An exciton in a polarizable monolayer in a magnetic field

The Rytova–Keldysh attraction with screening length r₀ = 10 is v = ∫₀^∞ e^(−t) dt/√(r² + 100t²). In excitonic units the relative motion in the continuum plane has H = −½∇² + V, with V = −v + 0.0000125r² for equal masses and zero pseudomomentum in a field B = 0.01. Enclose E, the second level with angular momentum m = 0.

Bounds are rounded outwards (lower ones down, upper ones up), and coefficients so as to lower each tangent and raise the parabola. Gaps and percentages come from the printed numbers.

Near 0, v ≈ 0.1 ln(11.23/r) + 0.01r, and far out v ≈ 1/r − 100/r³. Since V ≥ −1/r, the Coulomb level with one node, n = 3/2, gives E ≥ −1²/(2·1.5²) = −2/9. V is convex in 1/r, so it lies above its tangent at r = 5.8, −0.0406 − 0.3909/r. Hence E ≥ −0.0406 − 0.3909²/(2·1.5²) ≥ −0.0746. V is concave in r², so it lies below the parabola −0.0858 + 0.0001527r² that touches at r = 13. Its frequency is ω = √0.0003054, so E ≤ −0.0858 + 3ω ≤ −0.0333.

Some values, each from the unrounded v:
r | r·v | V | tangent | parabola
0.3 | 0.110 | −0.365 | −1.34 | −0.0858
1 | 0.251 | −0.251 | −0.432 | −0.0856
3 | 0.470 | −0.156 | −0.171 | −0.0844
5 | 0.592 | −0.118 | −0.119 | −0.0820
8 | 0.705 | −0.0873 | −0.0895 | −0.0760
10 | 0.755 | −0.0742 | −0.0797 | −0.0705
20 | 0.881 | −0.0391 | −0.0601 | −0.0247
30 | 0.930 | −0.0198 | −0.0536 | 0.0516
50 | 0.968 | 0.0119 | −0.0484 | 0.296

Temple's E ≥ ⟨H⟩ − variance/(ρ − ⟨H⟩) needs a floor ρ under all but two levels of m = 0. The tangent at r = 10, with n = 5/2, gives −0.01783 − 0.5639²/(2·2.5²) ≥ −0.04327. Counting nodes in a staircase below V gives ρ = −0.026.

Lehmann's and Ritz's bounds from (1 + αr)exp(−αr), with a geometric sequence of α chosen afresh in each row. The moments (uncertified) are Ritz's, and the variance is that of the mixture with the highest Temple bound. Gaps are relative to the last ⟨v⟩.
functions | first α | ratio | ⟨r⟩ | ⟨v⟩ | variance | lower | upper | gap/⟨v⟩ | seconds, given the α
2 | 0.24 | 1.5 | 11.4 | 0.0820 | 2.4e-5 | −0.05373 | −0.05283 | 0.011 | 0.03
3 | 0.15 | 1.5 | 11.1 | 0.0827 | 3.0e-5 | −0.05351 | −0.05298 | 0.0063 | 0.1
4 | 0.3 | 1.3 | 10.9 | 0.0835 | 5.9e-6 | −0.05328 | −0.05306 | 0.0026 | 0.03
6 | 0.3 | 1.3 | 10.9 | 0.0835 | 3.0e-6 | −0.053141 | −0.053064 | 9.2e-4 | 0.03
9 | 0.3 | 1.3 | 10.9 | 0.0836 | 6.0e-7 | −0.053084 | −0.053065 | 2.3e-4 | 0.05
13 | 0.3 | 1.3 | 10.9 | 0.0836 | 3.4e-7 | −0.0530699 | −0.0530664 | 4.2e-5 | 0.08
18 | 0.2 | 1.3 | 10.9 | 0.0836 | 4.4e-8 | −0.05306822 | −0.05306764 | 6.9e-6 | 0.1

So −0.05306822 ≤ E ≤ −0.05306764. Half of the variance comes from r < 1.6 with two functions, and from r < 22 with 18. Relative to ⟨v⟩, the earlier lower bounds fall short of the best upper one by 202% (Coulomb) and 26% (tangent).

Varying B:
B | tangent | parabola | lower | upper
0.0035 | −0.075 | −0.0353 | −0.054630 | −0.054627
0.007 | −0.0748 | −0.0344 | −0.053965 | −0.053961
0.01 | −0.0746 | −0.0333 | −0.053069 | −0.053067
0.014 | −0.0742 | −0.0313 | −0.051464 | −0.051458
0.028 | −0.0719 | −0.0213 | −0.042941 | −0.042935